Raising a lower bound a few operators at a time: 5 electrons in 4 orbitals of ArO⁺ at 2.50 Å

ArO⁺, with its nuclei 2.50 Å apart along z. We keep 5 electrons in 4 localized ROHF/cc-pVDZ orbitals of the doublet, and freeze the other 20. Filled in the mean field: 1 = σ(Ar–O), 2 = p(Ar). Half filled: 3 = p(O). Empty: 4 = σ*(Ar–O).

Let a_p and b_p remove an up and a down electron from orbital p, and E_pq = a_p†a_q + b_p†b_q. Then H = Σ h_pq E_pq + ½ Σ (pq|rs) (E_pq E_rs − δ_qr E_ps) is defined by these rounded integrals, with h_pq = h_qp and (pq|rs) = (qp|rs) = (rs|pq). Any others are set to zero. That can drop small repulsion integrals, apart from their mean field, which we add to h. With that and the rounding, this H is only a model of the active space. Energies are in millihartree.
h11 = −2661, h22 = −2619, h33 = −2189, h44 = −2249, h14 = −132, h23 = 9
(11|11) = 533, (11|22) = 491, (11|33) = 293, (11|44) = 345, (22|22) = 601, (22|33) = 205, (22|44) = 258, (33|33) = 891, (33|44) = 700, (44|44) = 690
(12|12) = 31, (13|13) = 5, (14|14) = 99, (24|24) = 5, (34|34) = 38
(11|14) = 84, (11|23) = −7, (22|14) = 110, (22|23) = −15, (33|14) = −167, (33|23) = 21, (44|14) = −139, (44|23) = 13
(12|24) = 12, (12|34) = −2, (13|34) = −13, (14|23) = −9

E₀ is the lowest energy of this finite-basis H for 5 electrons with total spin 1/2. ⟨H⟩ is linear in the moments γ_pq = ⟨E_pq⟩ and Γ(pq|rs) = ⟨E_pq E_rs⟩ − δ_qr γ_ps, the spin-free one- and two-electron reduced density matrices (RDMs). As H is real, we can take the state to be real, with γ_pq = γ_qp and Γ(pq|rs) = Γ(rs|pq) = Γ(qp|sr). Minimizing ⟨H⟩ over all values of the moments that meet a chosen set of necessary conditions is a semidefinite program, and gives a lower bound (the variational 2-RDM method, or bootstrap).

Our operators are the excitations E_pq, the triplet excitations M_pq = √6 b_p†a_q, the singlet pairs S_pq = b_q a_p + b_p a_q, the triplet pairs T_pq = √6 a_q a_p, the hole pairs S† and T†, and c_p = √2 a_p and c†. The square roots only clear fractions. Averaging a state over all directions of its spin leaves γ and Γ unchanged, so we always do so, for trial states too. Then γ and Γ determine the averages of our operators' products. Normal ordering gives
⟨E_pq†E_rs⟩ = δ_pr γ_qs + Γ(qp|rs)
⟨M_pq†M_rs⟩ = 3δ_pr γ_qs − Γ(qp|rs) − 2Γ(qs|rp)
⟨S_pq†S_rs⟩ = Γ(pr|qs) + Γ(ps|qr)
⟨T_pq†T_rs⟩ = Γ(pr|qs) − Γ(ps|qr)
For holes, add 2δ_pq w_rs + 2δ_rs w_pq − δ_ps w_rq − δ_rq w_ps to each Γ(pq|rs), where w = δ − γ.

The N-representability conditions that we impose are:
- Sum rules, two for the number of electrons and one for the total spin: R = Σ γ_pp − 5, R_pq = Σ_r Γ(pq|rr) − 4γ_pq and V = Σ Γ(pq|qp) + 4 are zero.
- Box bounds: 0 ≤ γ_pp ≤ 2, 0 ≤ Γ(pp|qq) ≤ 4, and any other γ is within ±1 and Γ within ±2.
- ⟨A†A⟩ ≥ 0 for each single operator A above.
- The square O†O has ⟨O†O⟩ ≥ 0 for every real combination O of the operators in a chosen basis, so that their moment matrix ⟨A†B⟩ is positive semidefinite. It has a block for each type of operator, and the constant 1 counts as type E. Complete blocks give the P (S, T), Q (S†, T†) and G (E, M) conditions.

This H is small enough to diagonalize, so we do that first. To make a trial state, we take the main kets of the exact lowest state, and optimize and round their amplitudes. This trial state, which we don't normalize, gives an upper bound. In its kets, pq creates the singlet pair a_p†b_q† + a_q†b_p†, pp creates a_p†b_p†, and a lone p creates a_p†.
ψ = 100|11 22 3⟩ − 23|14 22 3⟩ − 19|22 44 3⟩ − 15|22 34 1⟩ − |14 33 2⟩
Its energy is U ≈ −8743.557, and its correlation energy, counted from its first ket, is 22. The orbitals hold 1.86, 2.00, 1.00 and 0.14 electrons. By the gap we mean U minus the lower bound, and by a gain or loss a rise or fall of the lower bound. We also solve with complete blocks beforehand, and use that bound and E₀ to judge our progress and decide when to stop.

We start with the operators that come nearest to annihilating ψ, those whose ⟨A†A⟩ in ψ is under 0.7 times its average over all states with this number and spin:
Block E: E12, E13, E14, E21, E23, E24, E33, E34, E44
Block M: all but M31, M32, M33, M41, M42 and M43
Block S: S14, S24, S33, S34, S44
Block S†: all but S34† and S44†
Block T: T14, T24, T34
Block T†: all but T34†
Block c: c4
Block c†: c1†, c2†
The bound is then −9019.0.

At each step we look for single operators or small groups that would rule out the current minimizer, and shortlist them, mainly by cheap estimates that use ψ. We try each candidate by solving again, and keep the one that raises the bound most per operator. Those that we show or work through are picked afterwards: the winner, and a sample that favours large gains and violations. Choices are made before rounding, and ties or very near ties are broken arbitrarily. Gains, losses and computed bounds follow from the rounded gaps, so a very small gain or loss shows as zero. Moments, matrix entries, weights and other diagnostics are each rounded from unrounded values, so they can disagree in the last digits, or show as zero when small. Numbers are computed in floating point unless they are called proved. Proved bounds are rounded outwards, and the windows between them come from the printed numbers, as do percentages. By the minimizer we mean the optimal moments, taken near their analytic centre if they aren't unique.

The dual solution is a certificate: it writes ⟨H⟩ as the bound plus nonnegative terms, such as weighted squares. A term's slack is its value in ψ, so the slacks add up to the gap and show where the bound, or ψ, falls short. In a tight certificate, an operator's square can therefore have a large weight only if the operator nearly annihilates ψ. A certificate's split into squares isn't unique, so squares that we quote in different places can come from different splits.

Step 1. The gap is 275.4. We try 25 candidates, and show 9.
Terms with most slack, taking at most one from each block: 99(2 + Γ(14|14)) has 164; 26(2 − Γ(13|34)) has 43.
(a) The minimizer has Γ(14|14) = −2 (−0.34 in ψ; coefficient 99 in ⟨H⟩, counting every term with this moment), γ11 = 1.99, γ44 = 0.02, Γ(11|44) = 0.01 and Γ(14|41) = 0.00. For O = M14 − 0.6 M41,
⟨O†O⟩ = [3γ44 − 2Γ(11|44) − Γ(14|41)] + 0.36[3γ11 − 2Γ(11|44) − Γ(14|41)] + 3.6Γ(14|14) = 0.04 + 2.14 − 7.20 = −5.02, against 1.0 in ψ.
Adding M41 would constrain Γ(14|14) and Γ(14|23), whose box-bound terms have slack 164 + 36 = 200. It gains 161.8.
(b) The minimizer has Γ(13|34) = 2 (0.35 in ψ; coefficient −26 in ⟨H⟩), Γ(11|33) = 1.99, Γ(13|31) = −0.98, Γ(14|33) = 0.13, Γ(33|44) = 0.02 and Γ(34|43) = −0.01. For O = T34 − 0.5 T13,
⟨O†O⟩ = [Γ(33|44) − Γ(34|43)] + 0.25[Γ(11|33) − Γ(13|31)] − [Γ(13|34) − Γ(14|33)] = 0.03 + 0.74 − 1.87 = −1.10, against 0.34 in ψ.
Adding T13 would constrain Γ(13|34), whose box-bound term has slack 43. It gains 12.2.
(c) The minimizer has Γ(14|23) = 2 (0.02 in ψ; coefficient −18 in ⟨H⟩), γ33 = 1.00 and Γ(23|32) = −1.00. For O = E23 − 0.6 E41,
⟨O†O⟩ = [γ33 + Γ(23|32)] + 0.36[γ11 + Γ(14|41)] − 1.2Γ(14|23) = 0.00 + 0.72 − 2.40 = −1.68, against 0.65 in ψ.
Adding E41 would constrain Γ(14|14) and Γ(14|23), whose box-bound terms have slack 164 + 36 = 200. It gains 156.9.
Gains from other candidates: M31 → 31.9; M33 → 49.6; M42 → 24.5; S11 → 116.8; S44† → 190.5; T12 → 0.0.
We keep S44†, which puts a singlet pair into σ*(Ar–O). To see why S11† and S44† go together, note that S11†|22 44 3⟩ = S44†|11 22 3⟩. These kets have amplitudes −19 and 100 in ψ, so they cancel in S11† + 0.19 S44†. Its square averages to 0 in ψ, against 0.13 for S11† alone. The new certificate has S44† in the square of S11† + 0.19 S44† + 0.14 S14† + 0.08 S33† + …, with weight 134, and its cross terms with S44† supply all of the coefficient 99 of Γ(14|14) in ⟨H⟩.

In tables, O combines the new operators, and perhaps some already in the basis, so that its square has a negative average at the minimizer.

Step 2. The gap is 84.9. We try 25 candidates, and show 8.
The off-diagonal moments that lower the minimizer's energy most, relative to ψ, are Γ(13|34) = 2 (0.35 in ψ; coefficient −26 in ⟨H⟩), Γ(14|23) = 2 (0.02 in ψ; coefficient −18 in ⟨H⟩) and Γ(14|22) = −0.56 (−0.45 in ψ; coefficient 220 in ⟨H⟩).
The minimizer has Γ(14|23) = 2 (0.02 in ψ; coefficient −18 in ⟨H⟩), γ11 = 1.87, γ33 = 1.00, Γ(14|41) = −0.01 and Γ(23|32) = −0.99. For O = E23 − 0.6 E41,
⟨O†O⟩ = [γ33 + Γ(23|32)] + 0.36[γ11 + Γ(14|41)] − 1.2Γ(14|23) = 0.01 + 0.67 − 2.40 = −1.72, against 0.65 in ψ.
Adding E41 would constrain Γ(14|23), whose box-bound term has slack 36. It gains 29.6.
Other candidates:
add | O | ⟨O†O⟩ | in ψ | gain
E43 | E13 − 0.8 E43 | −2.4 | 0.17 | 39.4
M31 | M24 + 0.7 M31 | −4.3 | 1.3 | 42.0
M33 | M14 + 0.7 M33 | −3.6 | 1.1 | 39.9
M41 | M23 + 0.3 M41 | −0.71 | 0.49 | 2.0
S12 | S34 − 0.6 S12 | −1.7 | 0.70 | 0.0
S13 | S34 − 0.8 S13 | −2.2 | 0.49 | 39.7
S34† | S12† − 0.8 S34† | −2.6 | 0.56 | 42.8
We keep S34†, which puts a singlet pair into p(O) and σ*(Ar–O). Note that S13†|14 22 3⟩ = −S34†|11 22 3⟩ and S13†|22 34 1⟩ = −S34†|11 22 3⟩. In ψ, |14 22 3⟩, |22 34 1⟩ and |11 22 3⟩ have amplitudes −23, −15 and 100, so they cancel in S13† − 0.38 S34†. Its square averages to 0.024 in ψ, against 0.16 for S13† alone. The new certificate has S34† in the square of S13† − 0.54 S34† + 0.08 S24†, with weight 24, and its cross terms with S34† supply all of the coefficient −26 of Γ(13|34) in ⟨H⟩.

Step 3. The gap is 42.1. We try 18 candidates, and show 10.
Slack in each block or other part of the certificate, leaving out any that rounds to zero: box bounds 35.7, E 1.5, M 1.1, S 0.9, S† 1.8, T† 1.1.
Terms with most slack: 18(2 − Γ(14|23)) has 36.
(a) The minimizer has Γ(13|24) = −1.99 (−0.01 in ψ; coefficient 0 in ⟨H⟩), γ11 = 1.83, γ44 = 0.17, Γ(13|31) = −0.71 and Γ(24|42) = −0.17. For O = E24 + 0.8 E31,
⟨O†O⟩ = [γ44 + Γ(24|42)] + 0.64[γ11 + Γ(13|31)] + 1.6Γ(13|24) = 0.00 + 0.72 − 3.18 = −2.46, against 0.64 in ψ.
Adding E31 gains 32.9.
(b) The minimizer has Γ(14|23) = 2 (0.02 in ψ; coefficient −18 in ⟨H⟩), Γ(11|33) = 1.79 and Γ(22|44) = 0.34. For O = M24 + 0.5 M31,
⟨O†O⟩ = [3γ44 − 2Γ(22|44) − Γ(24|42)] + 0.25[3γ11 − 2Γ(11|33) − Γ(13|31)] − [Γ(13|24) + 2Γ(14|23)] = 0.00 + 0.66 − 2.01 = −1.35, against 0.65 in ψ.
Adding M31 would constrain Γ(14|23), whose box-bound term has slack 35.7. It gains 30.3.
Gains from other candidates: E11 → 1.0; E32 → 29.2; E41 → 32.6; M32 → 20.5; M41 → 30.3; M42 → 21.7; T12 → 24.4; T34† → 36.2.
We keep T34†, which puts a triplet pair into p(O) and σ*(Ar–O).

Step 4. The gap is 5.85. We try 14 candidates.
Slack by part: E 1.5, M 0.9, S 0.3, S† 1.7, T† 1.5.
Terms with most slack: the square of T13† − 0.87 T12† + 0.09 T34† + … with weight 13 has 1.5; the square of E34 − 0.1 E24 + 0.07 E21 + … with weight 40 has 1.5.
As a check, we then solve for each operator not yet in block E, with these gains: the constant → 0.58; E11 → 0.60; E22 → 0.37; E31 → 0.13; E32 → 0.00; E41 → 0.00; E42 → 0.00; E43 → 0.00.
And for each not yet in block M: M31 → 0.00; M32 → 0.00; M33 → 0.01; M41 → 0.48; M42 → 0.00; M43 → 0.00.
And for each not yet in block S: S11 → 1.56; S12 → 0.00; S13 → 0.00; S22 → 0.00; S23 → 0.01.
The best of these is also the best of our candidates. We keep S11, which takes a singlet pair from σ(Ar–O). Note that S44|22 44 3⟩ = S11|11 22 3⟩. These kets have amplitudes −19 and 100 in ψ, so they cancel in S44 + 0.19 S11. Its square averages to 0 in ψ, against 0.13 for S44 alone. The new certificate has S11 in the square of S44 + 0.87 S33 + 0.35 S14 + 0.25 S11, with weight 9.3.

If a square averages to −v at the minimizer, forcing it up to zero should raise the bound by about kv²/2, where k is its stiffness. A new operator often gains more than that, since it allows other squares too. One extra solve gives the stiffness of every square: 1/k = gᵀ(∇²Φ)⁻¹g, where g is the gradient of that average with respect to the independent moments, and Φ = −μ Σ log det is the interior-point solver's barrier, summed over the blocks and scalar inequalities, at the central path's point with μ = gap/200. These estimates can be a poor guide, so we leave them out at steps where box bounds account for much of the gap, and out of a step's table, or its set of worked examples, if that has an estimate far above the gap.

Step 5. The gap is 4.29. We try 14 candidates, and show 6.
(a) The minimizer has Γ(11|44) = 0.118 (0.07 in ψ), Γ(13|34) = 0.423 (0.35 in ψ; coefficient −26 in ⟨H⟩), Γ(14|14) = −0.364 (−0.340 in ψ; coefficient 99 in ⟨H⟩), γ11 = 1.87, γ33 = 1.00, γ44 = 0.164, Γ(14|33) = −0.21, Γ(14|41) = 0.008 and Γ(33|33) = 0. For O = M14 + 0.2 M33 − 0.2 M41,
⟨O†O⟩ = [3γ44 − 2Γ(11|44) − Γ(14|41)] + 0.04[3γ33 − 3Γ(33|33)] + 0.04[3γ11 − 2Γ(11|44) − Γ(14|41)] − 0.32[2Γ(13|34) + Γ(14|33)] + 1.2Γ(14|14) = 0.248 + 0.120 + 0.215 − 0.204 − 0.437 = −0.058, against 0.030 in ψ.
Adding M33 and M41 would give the enlarged matrix the lowest eigenvalue −0.081, whose eigenvector's square has stiffness 440, which suggests a gain of 1.4. They gain 1.23, and separately they gain 0.02 and 0.01.
(b) The minimizer has Γ(34|43) = −0.164 (−0.10 in ψ; coefficient 38 in ⟨H⟩), γ14 = −0.23 and Γ(13|31) = −0.76. For O = E34 − 0.2 E31,
⟨O†O⟩ = [γ44 + Γ(34|43)] + 0.04[γ11 + Γ(13|31)] − 0.4[γ14 + Γ(13|34)] = 0.000 + 0.044 − 0.077 = −0.033, against 0.027 in ψ.
Adding E31 would give eigenvalue −0.035 and stiffness 2800, so we expect 1.7. It gains 1.22.
Gains from other candidates: E22 → 0.02; M33 → 0.02; S13 → 0.93; S23 → 0.13.
We keep E31, which moves an electron from σ(Ar–O) to p(O).

Step 6. The gap is 3.07. We try 15 candidates, and show 8.
Slack by part: E 0.92, M 1.04, S 0.05, S† 0.67, T† 0.39.
Terms with most slack: the square of M11 − 0.81 M14 + 0.71 M23 − 0.11 M22 + … with weight 8.1 has 1.0; the square of E34 − 0.14 E21 − 0.13 E31 − 0.08 E24 + … with weight 45 has 0.9; the square of S13† − 0.78 S24† − 0.47 S34† − 0.38 S12† with weight 15 has 0.5.
(a) The minimizer has Γ(14|14) = −0.371 (−0.340 in ψ; coefficient 99 in ⟨H⟩), Γ(11|44) = 0.089 (0.073 in ψ), Γ(14|41) = 0.034 (0.013 in ψ; coefficient 99 in ⟨H⟩), γ11 = 1.87, γ33 = 1.00, γ44 = 0.152, Γ(13|34) = 0.374, Γ(14|33) = −0.24 and Γ(33|33) = 0. For O = M14 − 0.2 M41 + 0.1 M33,
⟨O†O⟩ = [3γ44 − 2Γ(11|44) − Γ(14|41)] + 0.04[3γ11 − 2Γ(11|44) − Γ(14|41)] + 0.01[3γ33 − 3Γ(33|33)] + 1.2Γ(14|14) − 0.16[2Γ(13|34) + Γ(14|33)] = 0.244 + 0.216 + 0.030 − 0.445 − 0.081 = −0.036, against 0.017 in ψ.
Adding M33 and M41 would give eigenvalue −0.048 and stiffness 320, so we expect 0.37. They gain 0.70, and separately they gain 0.08 and 0.00.
(b) The minimizer has Γ(11|14) = −0.31 (−0.28 in ψ; coefficient 168 in ⟨H⟩) and Γ(11|23) = 0.07 (0.00 in ψ; coefficient −14 in ⟨H⟩). For A = M11, B = M14, C = M23 and D = M33,
⟨A†A⟩ = 3γ11 − 3Γ(11|11) = 0.1708
⟨A†B⟩ = 3γ14 − 3Γ(11|14) = 0.1917, ⟨B†B⟩ = 3γ44 − 2Γ(11|44) − Γ(14|41) = 0.2445
⟨A†C⟩ = −Γ(11|23) − 2Γ(12|31) = −0.0121, ⟨B†C⟩ = −2Γ(12|34) − Γ(14|32) = 0.0189, ⟨C†C⟩ = 3γ33 − 2Γ(22|33) − Γ(23|32) = 0.038
⟨A†D⟩ = −Γ(11|33) − 2Γ(13|31) = −0.211, ⟨B†D⟩ = −2Γ(13|34) − Γ(14|33) = −0.512, ⟨C†D⟩ = −3Γ(23|33) = −0.082, ⟨D†D⟩ = 3γ33 − 3Γ(33|33) = 3.00
So O = A − B + 0.5C − 0.1D has ⟨O†O⟩ = −0.012, against 0.12 in ψ.
Adding M33 would give eigenvalue −0.0060 and stiffness 1600, so we expect 0.03. It gains 0.08.
Gains from other candidates: the constant and E41 → 0.29; E11 → 0.00; E11 and E41 → 0.26; E22 and E41 → 0.29; E41 → 0.00; S23 → 0.04.
We keep M33 and M41. Note that M14|22 44 3⟩ = −M41|11 22 3⟩. These kets have amplitudes −19 and 100 in ψ, so they cancel in M14 − 0.19 M41. Its square averages to 0.063 in ψ, against 0.25 for M14 alone. The new certificate has M41 in the square of M14 + 0.33 M11 − 0.26 M41 − 0.17 M44 + …, with weight 28, and its cross terms with M41 supply 45 of the coefficient 99 of Γ(14|14) in ⟨H⟩.

Step 7. The gap is 2.374. We try 12 candidates, and show 6.
(a) The minimizer has Γ(23|33) = 0.087 (0.00 in ψ; coefficient 42 in ⟨H⟩), Γ(22|33) = 1.96, Γ(23|32) = −0.98 and Γ(33|33) = 0.000. For O = S33 − 0.2 S23,
⟨O†O⟩ = 2Γ(33|33) + 0.04[Γ(22|33) + Γ(23|32)] − 0.8Γ(23|33) = 0.000 + 0.039 − 0.070 = −0.031, against 0.043 in ψ.
Adding S23 would give eigenvalue −0.030 and stiffness 1000, so we expect 0.45. It gains 0.415.
(b) The minimizer has Γ(33|44) = 0.165 (0.138 in ψ) and Γ(11|33) = 1.872 (1.862 in ψ). For A = E33, B = E11, C = E44 and D = E41,
⟨A†A⟩ = γ33 + Γ(33|33) = 1.000
⟨A†B⟩ = Γ(11|33) = 1.872, ⟨B†B⟩ = γ11 + Γ(11|11) = 3.645
⟨A†C⟩ = Γ(33|44) = 0.165, ⟨B†C⟩ = Γ(11|44) = 0.090, ⟨C†C⟩ = γ44 + Γ(44|44) = 0.243
⟨A†D⟩ = Γ(14|33) = −0.22, ⟨B†D⟩ = Γ(11|14) = −0.30, ⟨C†D⟩ = γ14 + Γ(14|44) = −0.18, ⟨D†D⟩ = γ11 + Γ(14|41) = 1.89
So O = A − 0.5B − 0.5C − 0.01D has ⟨O†O⟩ = −0.020, against 0.0004 in ψ.
Adding E11 and E41 would give eigenvalue −0.028 and stiffness 1700, so we expect 0.67. They gain 0.535, and separately they gain 0.287 and 0.002.
Gains from other candidates: the constant → 0.064; E11 → 0.287; E41 → 0.002; M32 → 0.015.
We keep S23, which takes a singlet pair from p(Ar) and p(O). The new certificate has S23 in the square of S33 + 0.2 S44 + 0.12 S14 − 0.05 S23 + …, with weight 38.

Step 8. The gap is 1.959. We try 10 candidates, and show 5.
(a) The minimizer has Γ(11|33) = 1.875 (1.862 in ψ). For A = E33, B = E11, C = E44 and D = E41,
⟨A†A⟩ = γ33 + Γ(33|33) = 1.0039
⟨A†B⟩ = Γ(11|33) = 1.8748, ⟨B†B⟩ = γ11 + Γ(11|11) = 3.645
⟨A†C⟩ = Γ(33|44) = 0.1428, ⟨B†C⟩ = Γ(11|44) = 0.066, ⟨C†C⟩ = γ44 + Γ(44|44) = 0.247
⟨A†D⟩ = Γ(14|33) = −0.23, ⟨B†D⟩ = Γ(11|14) = −0.30, ⟨C†D⟩ = γ14 + Γ(14|44) = −0.18, ⟨D†D⟩ = γ11 + Γ(14|41) = 1.90
So O = A − 0.5B − 0.4C + 0.003D has ⟨O†O⟩ = −0.0080, against 0.0022 in ψ.
Adding E11 and E41 would give eigenvalue −0.011 and stiffness 1700, so we expect 0.10. They gain 0.216, and separately they gain 0.103 and 0.000.
(b) The minimizer has Γ(11|33) = 1.875 (1.862 in ψ). For A = E33, B = E11 and C = E44,
⟨A†A⟩ = γ33 + Γ(33|33) = 1.004
⟨A†B⟩ = Γ(11|33) = 1.875, ⟨B†B⟩ = γ11 + Γ(11|11) = 3.645
⟨A†C⟩ = Γ(33|44) = 0.143, ⟨B†C⟩ = Γ(11|44) = 0.066, ⟨C†C⟩ = γ44 + Γ(44|44) = 0.247
So O = A − 0.5B − 0.4C has ⟨O†O⟩ = −0.0082, against 0.0022 in ψ.
Adding E11 would give eigenvalue −0.0072 and stiffness 1800, so we expect 0.047. It gains 0.103.
Gains from other candidates: E43 → 0.034; M32 → 0.007; S13 → 0.214.
We keep S13, which takes a singlet pair from σ(Ar–O) and p(O).

With 9 operators added, the bound is −8745.302 and the gap is 1.745. We stop here, because little is left to gain in this way.

To judge what completing one block would gain, we can add up kv²/2 over the negative eigenvectors that it would have at the last minimizer:
block | lowest eigenvalue | Σ kv²/2 | gain
E | −0.014 | 0.14 | 0.306
M | −0.00029 | 0.002 | 0.015
S | −0.00011 | <0.001 | 0.003
T | 0.030 | 0 | 0.000
Completing every block, which gives all of P, Q and G, would leave a gap of 1.436. Adding the T1 and T2 conditions as well, ⟨O†O + OO†⟩ ≥ 0 for every cubic O, would leave 0.111.

To see which of the first 7 choices still matter, we take each out of the final basis in turn:
operators | gain when added | loss if removed now
S44† | 190.5 | 24.82
S34† | 42.8 | 1.40
T34† | 36.2 | 2.83
S11 | 1.56 | 0.073
E31 | 1.22 | 0.034
M33, M41 | 0.70 | 1.27
S23 | 0.415 | 0.607

Every eigenstate is also stationary, with ⟨[H, E_pq]⟩ = 0, which is linear in the same moments.
This is what the most violated of these conditions would have gained at step 2, where the gap was 84.9 and our choice gained 42.8:
condition | value at the minimizer | gain
⟨[H, E14]⟩ = 0 | −105 | 7.6
⟨[H, E23]⟩ = 0 | 563 | 24.0
Imposing them for all p and q gains 27.4 at that step, 0.000 with the final basis, and 0.000 with complete blocks.

For a proof in whole numbers, we take the conditions that we chose, and leave out operators or split blocks wherever that loses little. We then search for whole numbers near their sum-of-squares certificate for 40⟨H⟩, by lattice reduction and simulated annealing, having found nothing good enough for 10⟨H⟩ or 20⟨H⟩. Each Gram matrix Z below is given by its lower triangle. It is positive semidefinite, since in Gaussian elimination every pivot is positive, and so Σ Z_AB ⟨A†B⟩ ≥ 0.

E24: 130
E34: −118 126
E31: 22 −22 4
Pivots: 130, 19, 0.06

M14: 1539
M11: 380 115
M41: −386 −97 97
M33: 231 58 −58 35
M44: −188 −40 47 −28 28
Pivots: 1539, 21, 0.05, 0.28, 0.45

M24: 424
M21: −211 115
M13: −40 16 7
Pivots: 424, 10, 1.7

S33: 1420
S44: 340 85
S23: −92 −22 6
S11: 78 20 −5 5
Pivots: 1420, 3.6, 0.04, 0.18

S34: 920
S13: −121 16
S24: 102 −13 14
Pivots: 920, 0.09, 0.68

S22†: 9045
S11†: 310 6324
S14†: 240 5288 5224
S33†: 0 −28 −260 598
S23†: −561 29 −100 251 261
S44†: 50 391 192 40 22 47
Pivots: 9045, 6313, 802, 528, 119, 0.03

S12†: 14473
S24†: 5307 2042
S13†: −401 −207 85
S34†: −191 −44 −25 15
Pivots: 14473, 96, 36, 0.02

T12†: 13472
T24†: −5038 1912
T13†: −401 140 16
T34†: 169 −60 −6 3
Pivots: 13472, 28, 0.52, 0.46

T23†: 617
T14†: −60 138
Pivots: 617, 132

Sum rules: −28781 R − 1828 R11 − 12734 R14 − 6245 R22 + 1044 R23 + 13561 R33 + 13445 R44 + 175 V
Subtract the averages of all these from 40⟨H⟩. For example, these coefficients of 40⟨H⟩ split as follows:
γ14: −10560 = −44 (E) + 1296 (M) − 32484 (S†) − 30264 (T†) + 50936 (sum rules)
Γ(11|14): 6720 = −1698 (M) + 21152 (S†) − 12734 (sum rules)
Γ(12|21): 1240 = −115 (M) + 14473 (S†) − 13472 (T†) + 350 (sum rules) + 4 (remainder)
Γ(12|24): 960 = 422 (M) + 10614 (S†) − 10076 (T†)
Γ(13|34): −1040 = −44 (E) − 692 (M) − 242 (S) − 50 (S†) − 12 (T†)
Γ(14|14): 3960 = 2316 (M) + 80 (S) + 1564 (S†)
Γ(14|22): 8800 = 844 (M) + 10614 (S†) + 10076 (T†) − 12734 (sum rules)
Γ(14|33): −13360 = −346 (M) − 242 (S) − 50 (S†) + 12 (T†) − 12734 (sum rules)
Γ(14|44): −11120 = 846 (M) + 768 (S†) − 12734 (sum rules)
The remainder is −349809 − 2Γ(11|22) + 13Γ(11|44) + 4Γ(12|21) + 153Γ(33|33), which by the box bounds is at least −349825.
So E₀ ≥ −349825/40. The computed bound was −8745.302, so this shorter proof gives up 0.323.

With the trial state, we have proved −8745.625 ≤ E₀ ≤ −8743.557, a window of 2.068, or 9.4% of ψ's correlation energy. Our earlier diagonalization gave E₀ ≈ −8743.668, so the lower bound is off by 1.957 and the upper by 0.111.